Weighted clusters for the spin-1 Heisenberg model on the J₁–J₂ diamond lattice, J = (1, 0.3)

Spins 1 sit on the infinite J₁–J₂ diamond lattice. Its 3D cell has two sites (A1, A2), and A2(1,0,0) is A2 shifted by (1,0,0) cells. Each cell's 16 bonds form two symmetry classes:
class 1, J₁ = 1: A1–A2, A1–A2(1,0,0), A1–A2(0,1,0), A1–A2(0,0,−1) (first neighbours, making a connected net)
class 2, J₂ = 0.3: A1–A1(1,0,0), A1–A1(0,1,0), A1–A1(0,0,1), A1–A1(1,−1,0), A1–A1(1,0,1), A1–A1(0,1,1), A2–A2(1,0,0), A2–A2(0,1,0), A2–A2(0,0,1), A2–A2(1,−1,0), A2–A2(1,0,1), A2–A2(0,1,1) (second neighbours, making separate nets)
H = Σ J Sᵢ·Sⱼ counts each bond once, with ħ = 1. Bound the ground-state energy per site, e.

Bounds are rounded outwards (lower ones down, upper ones up), and a tiny safety margin can shift even round values. Unless stated otherwise, gaps and percentages come from the printed numbers.

Let c₁, c₂ be the means of ⟨S·S⟩ over each class. Then e = 2c₁ + 1.8 c₂. Adding angular momenta shows 4c₁ ≥ −5 on a four-arm star (A1, A2, A2(1,0,0), A2(0,1,0), A2(0,0,−1)) and 4c₁ + 6c₂ ≥ −5 on a 5-site simplex (A1, A2, A1(−1,0,0), A1(0,−1,0), A1(0,0,1)). Multiplying by 0.2 and 0.3 and summing gives e ≥ −2.5000.

Any state bounds e from above. These repeat a unit along the given cell vectors, perhaps with commuting or disjoint gates on top, so that interval arithmetic can evaluate them on the infinite lattice.
optimized unit | repeated by | e ≤
14 unentangled spins | (1,1,3) (1,0,0) (1,−2,1) | −1.0166
twelve spins with 96 commuting gates exp(−iθSᶻSᶻ), one a bond, in local axes | (1,0,2) (1,−1,−1) (0,2,0) | −1.2776
two 9-site clusters | (2,−1,0) (1,2,1) (1,0,2) | −1.2448
two 9-site clusters joined by four 3-site and three 2-site gates | (2,−1,0) (1,2,1) (1,0,2) | −1.3224

For Anderson's cluster bound, spread one cell's total couplings, 4 for c₁ and 3.6 for c₂, over the matching terms in a cluster, to make an operator W. Averaged over its symmetry copies, ⟨W⟩ = 2e in the ground state, so e ≥ λ/2 for its lowest eigenvalue λ. The weights can be tuned, and other terms added with weights that cancel over equivalent places, since neither changes that average. These are six of 40 clusters tried with tuned weights, each the best trade-off of bound and simplicity in its size range, except V, picked as a weaker contrast:
I, A1 with three of its 16 neighbours: A1, A2(1,0,0), A2(0,1,0), A2(0,0,−1)
II, A1 with four of its 16 neighbours: A1, A2, A2(1,0,0), A2(0,1,0), A2(0,0,−1)
III, a class-2 tetrahedron with three of its 37 neighbours: A1, A1(1,0,0), A1(1,−1,0), A1(1,0,1), A2(1,0,0), A2(0,1,0), A2(0,0,−1)
IV, a class-1 bond with six of its 24 neighbours: A1, A2, A1(−1,0,0), A1(0,−1,0), A1(0,0,1), A2(1,0,0), A2(0,1,0), A2(0,0,−1)
V, a class-2 tetrahedron with four of its 34 neighbours: A1, A1(1,0,0), A1(0,1,0), A1(0,0,−1), A2, A2(2,0,0), A2(0,2,0), A2(0,0,−2)
VI, a class-2 tetrahedron with six of its 37 neighbours: A1, A1(1,0,0), A1(1,−1,0), A1(1,0,1), A2(1,0,0), A2, A2(0,1,0), A2(0,0,−1), A2(1,−1,0), A2(1,0,1)

The table has certified lower bounds on e, with the number of free weights in brackets. The gap is from a row's best bound to the best trial state's energy, relative to that energy's magnitude, 1.3224.
cluster | sites | bonds by class | equal weights | tuned weights | added pair terms | added four-site terms | gap | seconds
I | 4 | 3+3 | −2.5334 | none free | none free | none free | 92% | <0.1
II | 5 | 4+6 | −1.9001 | none free | none free | none free | 44% | <0.1
III | 7 | 6+9 | −2.1835 | −1.8245 (8) | −1.8133 (18) | −1.7716 (49) | 34% | 1
IV | 8 | 7+12 | −1.9596 | −1.7219 (2) | −1.7169 (4) | −1.6598 (6) | 26% | 0.8
V | 8 | 4+6 | −4.4081 | none free | none free | none free | 233% | 0.1
VI | 10 | 9+17 | −2.3149 | −1.7044 (15) | −1.6961 (42) | not run | 28% | 52
On IV, tuned weights close 37% of the gap from −1.9596, added pair terms 0.78% and added four-site terms 9.0%. The 7 sites of III beat the 8 of V by 2.6365.

Number the sites of VI from 1 to 10. Each row's terms share its weight evenly.
for | terms | equal weight | mean in a ground state of that W | tuned weight
c₁ | 1–5 | 4/9 | 0.818 | 0.927
c₁ | 1–6 | 4/9 | −1.216 | 0.461
c₁ | 1–7, 1–8 | 8/9 | −1.288 | 0.865
c₁ | 2–5 | 4/9 | −1.504 | 0.539
c₁ | 3–5, 4–5 | 8/9 | −0.559 | 1.129
c₁ | 3–9, 4–10 | 8/9 | −1.753 | 0.079
c₂ | 1–2 | 18/85 | −0.735 | 0.311
c₂ | 1–3, 1–4 | 36/85 | −0.530 | 0.639
c₂ | 2–3, 2–4 | 36/85 | 0.303 | 0.524
c₂ | 3–4 | 18/85 | −0.282 | 0.269
c₂ | 5–6 | 18/85 | −0.884 | 0.341
c₂ | 5–7, 5–8 | 36/85 | −0.965 | 0.616
c₂ | 5–9, 5–10 | 36/85 | 0.378 | 0.154
c₂ | 6–7, 6–8 | 36/85 | 0.823 | 0.492
c₂ | 6–9, 6–10 | 36/85 | −0.798 | 0.025
c₂ | 7–8 | 18/85 | 1.000 | 0.225
c₂ | 9–10 | 18/85 | −0.281 | 0.004
Equal weights let c₁ be −1.753 on 3–9 but 0.818 on the equivalent 1–5. Tuning gives these two terms the weights 0.040 and 0.93, and both means become −0.644 in a mixture of the tuned W's lowest states. For total Sᶻ = 0, 1, 2, 3, 4, W's lowest levels are −3.4090, −3.4090, −3.4089, −3.4089, −3.4089, and no other sector goes below the least of them. With these rounded weights, interval Cholesky factorization proves W ≥ −3.4091, so e ≥ −1.7046. The table's −1.7044 comes from a separate certificate, with the weights tuned to seven decimals.

That optimum still tells apart operators that the lattice makes equivalent. Added terms equalize the sets (a), (b) and (c) in turn, each the best of up to four tried, using 19 of the 27 further free weights.
set | added terms | mean just before its turn | weight
(a) | S·S on 1–9, 1–10 | 0.038 | −0.041
(a) | S·S on 2–7, 2–8 | 0.353 | 0.01
(a) | S·S on 3–6, 4–6 | 0.330 | 0.014
(a) | S·S on 3–8, 4–7 | 0.243 | 0
(a) | S·S on 3–10, 4–9 | 0.448 | 0.017
(b) | (S·S)² on 1–2 | 1.480 | 0.003
(b) | (S·S)² on 1–3, 1–4 | 1.446 | −0.015
(b) | (S·S)² on 2–3, 2–4 | 1.728 | 0.02
(b) | (S·S)² on 3–4 | 1.497 | 0.002
(b) | (S·S)² on 5–6 | 1.480 | 0.015
(b) | (S·S)² on 5–7, 5–8 | 1.458 | 0.019
(b) | (S·S)² on 5–9, 5–10 | 1.401 | −0.048
(b) | (S·S)² on 6–7, 6–8 | 1.712 | 0.002
(b) | (S·S)² on 6–9, 6–10 | 1.407 | −0.003
(b) | (S·S)² on 7–8 | 1.410 | 0.002
(b) | (S·S)² on 9–10 | 1.702 | 0.003
(c) | (S·S)² on 1–5 | 1.863 | 0.015
(c) | (S·S)² on 1–6 | 1.759 | 0
(c) | (S·S)² on 1–7, 1–8 | 1.734 | 0.005
(c) | (S·S)² on 2–5 | 1.772 | 0.015
(c) | (S·S)² on 3–5, 4–5 | 1.679 | −0.026
(c) | (S·S)² on 3–9, 4–10 | 1.647 | −0.009
The 17 earlier weights are now 0.923, 0.429, 0.858, 0.554, 1.144, 0.092, 0.319, 0.609, 0.539, 0.273, 0.335, 0.643, 0.169, 0.462, 0.008, 0.23, 0.013. With this rounding, W ≥ −3.3957, so e ≥ −1.6979, a gain of 0.0067. With unrounded weights, the three steps bring 53%, 32% and 15% of the gain. The table's −1.6961 comes from a separate certificate, with all 42 free weights tuned to seven decimals.

The best lower bound is the table's entry for IV with added four-site terms, whose certificate isn't printed. So −1.6598 ≤ e ≤ −1.3224, which is 0.3058 to 0.6432 below the unentangled state's −1.0166.
uncertified mean | optimum of cluster IV | best trial state | difference × coefficient in e
c₁ | −0.6218 | −0.6145 | 0.0146
c₂ | −0.2312 | −0.0519 | 0.3227
The last column adds up to 0.3373, which differs from cluster IV's gap of 0.3374 owing to rounding.

Retuning cluster IV, without added terms, at other values of J₂ gives these bounds, beside its uncertified means:
J₂ | e ≥ | c₁ | c₂
−0.3 | −4.3001 | −1.25 | 1.00
−0.1 | −3.1001 | −1.25 | 1.00
0.1 | −1.9001 | −1.25 | 1.00
0.5 | −2.2316 | −0.41 | −0.47
0.7 | −2.8031 | −0.26 | −0.54
1.1 | −4.4001 | 0.00 | −0.67
Used as a trial state at another J₂, the original ground state has energy e + (6c₂)(J₂ − 0.3), which can't be below that row's bound. Since e ≤ −1.3224, J₂ = 0.7 gives c₂ ≥ (−2.8031 + 1.3224)/2.4 ≥ −0.617 and J₂ = 0.1 gives c₂ ≤ (−1.9001 + 1.3224)/(−1.2) ≤ 0.482.